Γ₈⊗(e + t₂) Jahn–Teller model: sixth level of a sector

An electronic quartet is coupled to five degenerate vibrations aᵢ through Hermitian 4×4 matrices with ΓᵢΓₖ + ΓₖΓᵢ = 2δᵢₖ. Their number of quanta, N = Σaᵢ†aᵢ, has no cut-off, and in units of one quantum
H = N + 0.4ΣᵢΓᵢ(aᵢ + aᵢ†).
Enclose the sixth-lowest eigenvalue E among the states that H connects to a state with no quanta.

Bounds are rounded outwards (lower ones down, upper ones up). Gaps come from the printed numbers.

With A = ΣΓᵢaᵢ, anticommutation gives AA† + A†A = 2N + 5. So repeated A† generates a chain from N = 0, along which A†A takes the values 0, 5, 2, 7, 4, …. In this chain d(n) = ⟨n|H|n⟩ and β(n) = ⟨n−1|H|n⟩², counting sites from 0.
d(2j) = 2j, β(2j) = 0.16(2j).
d(2j+1) = 2j + 1, β(2j+1) = 0.16(2j+5).
Thus d = 0, 1, 2, 3, 4, 5, 6, 7, … and β = 0, 0.8, 0.32, 1.12, 0.64, 1.44, 0.96, 1.76, ….

For any weight q > 0, a link can lower the energy by at most qψ(n)² + (β/q)ψ(n−1)², by a completed square. So H ≥ diag R, with R(n) = d(n) − q(n) − β(n+1)/q(n+1) and q(0) = 0. For the tail, q(2j) = 0.2(2j) and q(2j+1) = 0.125(2j+5) give
R(2j) = 2j − 0.2(2j) − 1.28 = 1.6j − 1.28,
R(2j+1) = 2j + 1 − 0.125(2j+5) − 0.8 = 1.75j − 0.425.
Beyond site 11, R(n) ≥ R(12) = 8.32 ≥ x = 4.784, so there the pivots of H − x, eliminated inwards by p(n) = d(n) − x − β(n+1)/p(n+1), are at least q(n). From q(12) = 2.4, rounding down:
p(11): 6.216 − 1.92/2.4 → 5.416
p(10): 5.216 − 2.4/5.416 → 4.772
p(9): 4.216 − 1.6/4.772 → 3.88
p(8): 3.216 − 2.08/3.88 → 2.679
p(7): 2.216 − 1.28/2.679 → 1.738
p(6): 1.216 − 1.76/1.738 → 0.203
p(5): 0.216 − 0.96/0.203 → −4.514
p(4): −0.784 + 1.44/4.514 → −0.465
p(3): −1.784 + 0.64/0.465 → −0.408
p(2): −2.784 + 1.12/0.408 → −0.039
p(1): −3.784 + 0.32/0.039 → 4.421
p(0): −4.784 − 0.8/4.421 → −4.965
With five negative pivots, Sylvester's law of inertia allows at most five levels below x, so E ≥ 4.784.

Cutting the chain after site 11 can only raise each level (Ritz). At x = 4.786, rounding up:
p(11): 6.214 → 6.214
p(10): 5.214 − 2.4/6.214 → 4.828
p(9): 4.214 − 1.6/4.828 → 3.883
p(8): 3.214 − 2.08/3.883 → 2.679
p(7): 2.214 − 1.28/2.679 → 1.737
p(6): 1.214 − 1.76/1.737 → 0.201
p(5): 0.214 − 0.96/0.201 → −4.562
p(4): −0.786 + 1.44/4.562 → −0.47
p(3): −1.786 + 0.64/0.47 → −0.424
p(2): −2.786 + 1.12/0.424 → −0.144
p(1): −3.786 + 0.32/0.144 → −1.563
p(0): −4.786 + 0.8/1.563 → −4.274
Six are negative, so E < 4.786.

Likewise, with more digits and enough sites to converge, for levels 1 to 7:
level | uncoupled | lower | upper
1 | 0 | −0.5634 | −0.5633
2 | 1 | 0.9833 | 0.9834
3 | 2 | 1.7613 | 1.7614
4 | 3 | 2.8533 | 2.8534
5 | 4 | 3.8688 | 3.8689
6 | 5 | 4.7848 | 4.7849
7 | 6 | 5.9151 | 5.9152
Levels 2 and 3 stay at least 0.777 apart.

Levels 5 to 7 have the mean spacing D ≈ 1.02. Each row is a separate certificate, whose pivots keep more digits than the worked ones.
last site kept | lower (pivots) | upper (chain cut there) | gap/D | time
5 | 3.52 (tail) | 5.89 | 2.3 | 3 ms
6 | 4.64 | 5.27 | 0.62 | 3 ms
8 | 4.742 | 4.803 | 0.060 | 3 ms
9 | 4.7818 | 4.7866 | 0.0047 | 3 ms
11 | 4.784862 | 4.784884 | 2.2e-5 | 3 ms
13 | 4.784877028 | 4.784877067 | 3.8e-8 | 4 ms
(tail): set by the least R further out.

The uncertified eigenvector's largest weights are 39% on site 6, 23% on site 4 and 22% on site 7, with ⟨N⟩ ≈ 5.55.